A one-dimensional cluster A₃BC with contact forces

The real line holds three bosons A of mass 2, one particle B of mass 2 and one particle C of mass 1. H = Σpᵢ²/2mᵢ + Σgᵢⱼδ(xᵢ − xⱼ) over ten pairs (ħ = 1), where g(AA) = −1, g(AB) = −4, g(AC) = −4 and g(BC) = −1. Is A₃BC stable, and where is the bottom E of its spectrum?

Decimal bounds, including those on the margin of stability, are rounded outwards (lower ones down, upper ones up). Percentages come from the printed bounds.

A pair of reduced mass μ has the cusp exp(−κ|x|), with κ = −μg: κ(AA) = 1 × 1 = 1, κ(AB) = 4 × 1 = 4, κ(AC) = 4 × 2/3 = 8/3 and κ(BC) = 1 × 2/3 = 2/3. So A₂ is bound at −½ × 1 × 1 = −1/2, AB is bound at −½ × 4 × 4 = −8, AC is bound at −½ × 8/3 × 4 = −16/3 and BC is bound at −½ × 2/3 × 1 = −1/3.

Hall–Post: the internal kinetic energy is the sum of the pairs' relative ones with weights (mᵢ + mⱼ)/9, and each weight divides that pair's energy. That gives E ≥ −3 × (1/2)/(4/9) − 3 × 8/(4/9) − 3 × (16/3)/(1/3) − (1/3)/(1/3) = −851/8 = −106.3750.

Barta: E is at least the least Hψ/ψ of any positive ψ. The product ψ of the ten cusps cancels every δ, and decays in each gap at the rate a = Σκ of the pairs spanning it. With vᵢ = −∂ᵢ ln ψ/mᵢ, the ten orderings up to reflection have
ordering | a | v | Hψ/ψ = −Σ½mv² | probability, rounded to sum to 1
AAABC | 26/3, 46/3, 20, 26/3 | −13/3, −10/3, −7/3, 17/3, 26/3 | −105 | 0.0714
AAACB | 26/3, 46/3, 20, 38/3 | −13/3, −10/3, −7/3, 22/3, 19/3 | −307/3 | 0.0489
AABAC | 26/3, 46/3, 12, 26/3 | −13/3, −10/3, 5/3, 5/3, 26/3 | −73 | 0.1190
AABCA | 26/3, 46/3, 12, 26/3 | −13/3, −10/3, 5/3, 10/3, 13/3 | −57 | 0.1190
AACAB | 26/3, 46/3, 40/3, 38/3 | −13/3, −10/3, 2, 1/3, 19/3 | −649/9 | 0.0733
AACBA | 26/3, 46/3, 40/3, 26/3 | −13/3, −10/3, 2, 7/3, 13/3 | −505/9 | 0.1072
ABAAC | 26/3, 40/3, 12, 26/3 | −13/3, −7/3, 2/3, 5/3, 26/3 | −65 | 0.1369
ABACA | 26/3, 40/3, 12, 26/3 | −13/3, −7/3, 2/3, 10/3, 13/3 | −49 | 0.1369
ACAAB | 26/3, 12, 40/3, 38/3 | −13/3, −10/3, −2/3, 1/3, 19/3 | −65 | 0.0937
BAAAC | 38/3, 40/3, 12, 26/3 | −19/3, −1/3, 2/3, 5/3, 26/3 | −81 | 0.0937
The least value, in AAABC, proves E ≥ −105. The probabilities go as 1/Πa, and averaging with their unrounded values gives E ≤ −27355/399 ≤ −68.5588.

The v need not be a gradient. Squaring ∂ᵢ + mᵢvᵢ proves E ≥ −max Σ½mv² whenever the separation speeds of two neighbours, before and after their exchange, add up to at least −2g: 2 for AA, 8 for AB, 8 for AC and 2 for BC. The optimum rounds to this, with v reversed and negated in mirror images.
ordering | v | Σ½mv²
AAABC | −3.71, −2.71, −1.71, 4.61, 7.08 | 70.3476
AAACB | −3.75, −2.75, −1.75, 5.82, 5.35 | 70.2462
AABAC | −4.35, −3.35, 1, 2.68, 8 | 70.3274
AABCA | −4.62, −3.62, 1.35, 2.81, 5.49 | 70.35945
AACAB | −4.45, −3.45, 0.97, 1.4, 6.02 | 70.37585
AACBA | −4.65, −3.65, 1.54, 2.08, 5.46 | 70.2688
ABAAC | −4.98, −2.47, 1.18, 2.18, 8.16 | 70.3389
ABACA | −5.35, −2.42, 0.61, 3.42, 5.44 | 70.2928
ACAAB | −5.15, −3.62, −0.04, 0.96, 6.03 | 70.3588
BAAAC | −5.88, −0.39, 0.61, 1.61, 8.08 | 70.3339
In ABAAC, for instance, AB has 2.51 + 5.49 = 8 with BAAAC, BA has 3.65 + 4.35 = 8 with AABAC, AA has 2 × 1 = 2 and AC has 5.98 + 2.02 = 8 with ABACA. Hence E ≥ −70.37585.

For an upper bound, let the rate in a gap depend freely on the two groups that it separates: a = 9.5 for A–A₂BC, 12.1 for B–A₃C, 8.1 for C–A₃B, 15.6 for A₂–ABC, 14.1 for AB–A₂C, 12.7 for AC–A₂B and 18.3 for BC–A₃.
ordering | probability | v | Σ½mv² | contacts Σga
AAABC | 0.0863 | −4.75, −3.05, −1.35, 5.1, 8.1 | 92.50 | −9.5 − 15.6 − 73.2 − 8.1 = −106.4
AAACB | 0.0578 | −4.75, −3.05, −1.35, 6.2, 6.05 | 89.51 | −9.5 − 15.6 − 73.2 − 12.1 = −110.4
AABAC | 0.1244 | −4.75, −3.05, 1.45, 2.3, 8.1 | 72.06 | −9.5 − 62.4 − 50.8 − 32.4 = −155.1
AABCA | 0.1060 | −4.75, −3.05, 1.45, 3.2, 4.75 | 61.65 | −9.5 − 62.4 − 12.7 − 38 = −122.6
AACAB | 0.0750 | −4.75, −3.05, 1.5, 1, 6.05 | 70.59 | −9.5 − 62.4 − 56.4 − 48.4 = −176.7
AACBA | 0.0955 | −4.75, −3.05, 1.5, 2.3, 4.75 | 60.84 | −9.5 − 62.4 − 14.1 − 38 = −124
ABAAC | 0.1376 | −4.75, −2.3, 0.7, 2.3, 8.1 | 66.44 | −38 − 56.4 − 12.7 − 32.4 = −139.5
ABACA | 0.1173 | −4.75, −2.3, 0.7, 3.2, 4.75 | 56.03 | −38 − 56.4 − 50.8 − 38 = −183.2
ACAAB | 0.0921 | −4.75, −3.2, −0.7, 1, 6.05 | 65.78 | −38 − 50.8 − 14.1 − 48.4 = −151.3
BAAAC | 0.1080 | −6.05, −1, 0.7, 2.3, 8.1 | 76.19 | −48.4 − 14.1 − 12.7 − 32.4 = −107.6
The unrounded entries give E ≤ −69.4268, and sums of 3, 8 and 24 such functions, with identical particles told apart and then symmetrized, give −69.5783, −69.7233 and −69.7745 (4.1 s).

Against E ≤ −69.7745, relative gaps are 52% for Hall–Post, 50% for Barta and 0.79% for the unrounded v, whose bound is −70.3272 (30 ms). Uncertified, the optimum's multipliers (and the trial state) give probability 0.134 (0.136) to ABAAC, 0.129 (0.128) to AABAC and 0.100 (0.112) to ABACA, the trial state's three likeliest orderings, while ⟨δ⟩ is 4.23 (4.37) for AA, 5.74 (5.69) for AB, 4.58 (4.51) for AC and 4.10 (4.09) for BC.

The same bound on the fragments gives thresholds of at least −39.4036 for A + A₂BC, at least −35.3334 for C + A₃B, at least −26.6129 for B + A₃C, at least −25.0105 for AC + A₂B, at least −22.1450 for AB + A₂C, at least −16.3532 for A₂ + ABC and −7/3 for BC + A₃. So A₃BC is stable, by at least 30.3709, or about 44% of |E|.